Cluster expansion of a lattice gas on the two-layer bcc(110) film: how to share the energy among clusters

The infinite two-layer bcc(110) film consists of the integer points (x, y, z) with z = 0 or 1 and x + y + z even, with metric R² = x² + 2y² + 2z². Each site has an occupation n = 0 or 1, and H = Σ V nᵢnⱼ + Σ W nᵢnⱼnₖ − Σ μ nᵢ, counting each pair once, with couplings labelled by symmetry class. W acts on every image of the triangle (0,0,0), (1,1,0), (1,0,1) (4 per site).

class | R² | example | pairs per site
1 | 3 | (0,0,0) to (1,1,0), Δz = 0 | 2
1′ | 3 | (0,0,0) to (1,0,1), Δz = ±1 | 1

Bound the ground-state energy per site, E₀, for (V₁, V₁′, W, μ) = (3, −2, −1, 1), (4, 4, 1, 20) and (3, 1, 1, 20).

With spatial averages θ = ⟨n⟩, P = ⟨nᵢnⱼ⟩ and T = ⟨nᵢnⱼnₖ⟩, the energy per site is E = 2V₁P₁ + V₁′P₁′ + 4WT − μθ. If a cluster's energy ε averages to E over its symmetry images, then E₀ ≥ min ε. Equal shares divide each coefficient by the number of such terms in the cluster. Optimized shares, from a linear program, move weight between terms that are congruent under the lattice's symmetries. Consistent marginals also allow differences of congruent products that are not in H, which average to zero too. Every bound is checked exactly on all states. The clusters need not be nested, and a site's letter also stands for its value.

sites | cluster | terms in θ, P₁, P₁′, T | states up to symmetry
4 | a (0,0,0), b (1,1,0), c (1,0,1), d (0,1,1) | 4, 2, 2, 4 | 7
6 | a (0,0,0), b (2,0,0), c (1,1,0), d (1,0,1), e (0,1,1), f (2,1,1) | 6, 4, 4, 8 | 24
8 | a (0,0,0), b (−1,1,0), c (1,1,0), d (0,2,0), e (0,−1,1), f (−1,0,1), g (1,0,1), k (0,1,1) | 8, 8, 4, 12 | 88
9 | a (0,0,0), b (2,0,0), c (1,1,0), d (0,2,0), e (2,2,0), f (1,0,1), g (0,1,1), k (2,1,1), l (1,2,1) | 9, 8, 6, 16 | 168
12 | a (1,−1,0), b (0,0,0), c (2,0,0), d (−1,1,0), e (1,1,0), f (0,2,0), g (0,−1,1), k (−1,0,1), l (1,0,1), m (0,1,1), o (2,1,1), p (1,2,1) | 12, 14, 8, 24 | 1072

The 4-site cluster can be checked by hand. The table below lists its states up to symmetry, with their sums of the terms in θ, P₁, P₁′, T, and their energies.
For (3, −2, −1, 1), equal shares for (θ, P₁, P₁′, T) are (−1/4, 3, −1, −1), which gives ε₁ ≥ −3/2.
For (4, 4, 1, 20), equal shares are (−5, 4, 2, 1), which gives ε₂ ≥ −10.
For (3, 1, 1, 20), equal shares are (−5, 3, 1/2, 1), which gives ε₃ ≥ −21/2.

abcd | sums of its terms | 4ε₁ | ε₂ | 2ε₃
0000 | 0, 0, 0, 0 | 0 | 0 | 0
0001 | 1, 0, 0, 0 | −1 | −5 | −10
0011 | 2, 1, 0, 0 | 10 | −6 | −14
0101 | 2, 0, 1, 0 | −6 | −8 | −19
0110 | 2, 0, 0, 0 | −2 | −10 | −20
0111 | 3, 1, 1, 1 | 1 | −8 | −21
1111 | 4, 2, 2, 4 | −4 | −4 | −18

For (3, −2, −1, 1), take particles only where y ≡ 0 mod 2 (4-site cell). Its moments (θ, P₁, P₁′, T) are (1/2, 0, 1/2, 0), so E₀ ≤ −3/2. The table gives a lowest state of each cluster under equal shares, and its lower bounds. Gaps, in brackets, are relative to the ordering energy (a uniformly random configuration’s energy minus this one’s), 3/2. Consistent marginals gain nothing over optimized shares on these clusters. An entry “same” repeats the bound to its left.

sites | lowest state | equal | optimized
4 | 0101 | −3/2 | same
6 | 001011 | −3/2 | same
8 | 11100111 | −29/12 (61%) | −3/2
9 | 110111001 | −2 (33%) | −3/2
12 | 011110011110 | −67/42 (6.3%) | −3/2

So E₀ = −3/2. On 8 sites equal shares pick 11100111, which, averaged over the cluster's symmetries, gives ⟨aef⟩ = 0 but ⟨abf⟩ = 1, although these are congruent.

For (4, 4, 1, 20), take particles only where x ≡ 0 mod 2 (4-site cell). Its moments are (1/2, 0, 0, 0), so E₀ ≤ −10. Gaps, in brackets, are relative to the ordering energy, −13/2 + 10 = 7/2. Consistent marginals gain nothing over optimized shares on these clusters.

sites | lowest state | equal | optimized
4 | 0110 | −10 | same
6 | 110011 | −40/3 (95%) | −10
8 | 01111110 | −11 (29%) | −10
9 | 110110110 | −40/3 (95%) | −10
12 | 101101110011 | −211/21 (1.4%) | −10

So E₀ = −10. On 6 sites equal shares pick 110011, which gives ⟨c⟩ = 0 but ⟨a⟩ = 1.

For (3, 1, 1, 20), take vacancies only where 2x + z ≡ 0 mod 4 (4-site cell). Its moments are (3/4, 1/2, 1/2, 1/4), so E₀ ≤ −21/2. Gaps, in brackets, are relative to the ordering energy, −31/4 + 21/2 = 11/4. Consistent marginals gain nothing over optimized shares on these clusters.

sites | lowest state | equal | optimized
4 | 0111 | −21/2 | same
6 | 110011 | −40/3 (103%) | −21/2
8 | 01111110 | −12 (55%) | −21/2
9 | 110110110 | −40/3 (103%) | −21/2
12 | 101101110111 | −647/56 (38%) | −21/2

So E₀ = −21/2.

The linear programs for the two largest clusters took 0.07 s on 9 sites and 0.5 s on 12 sites.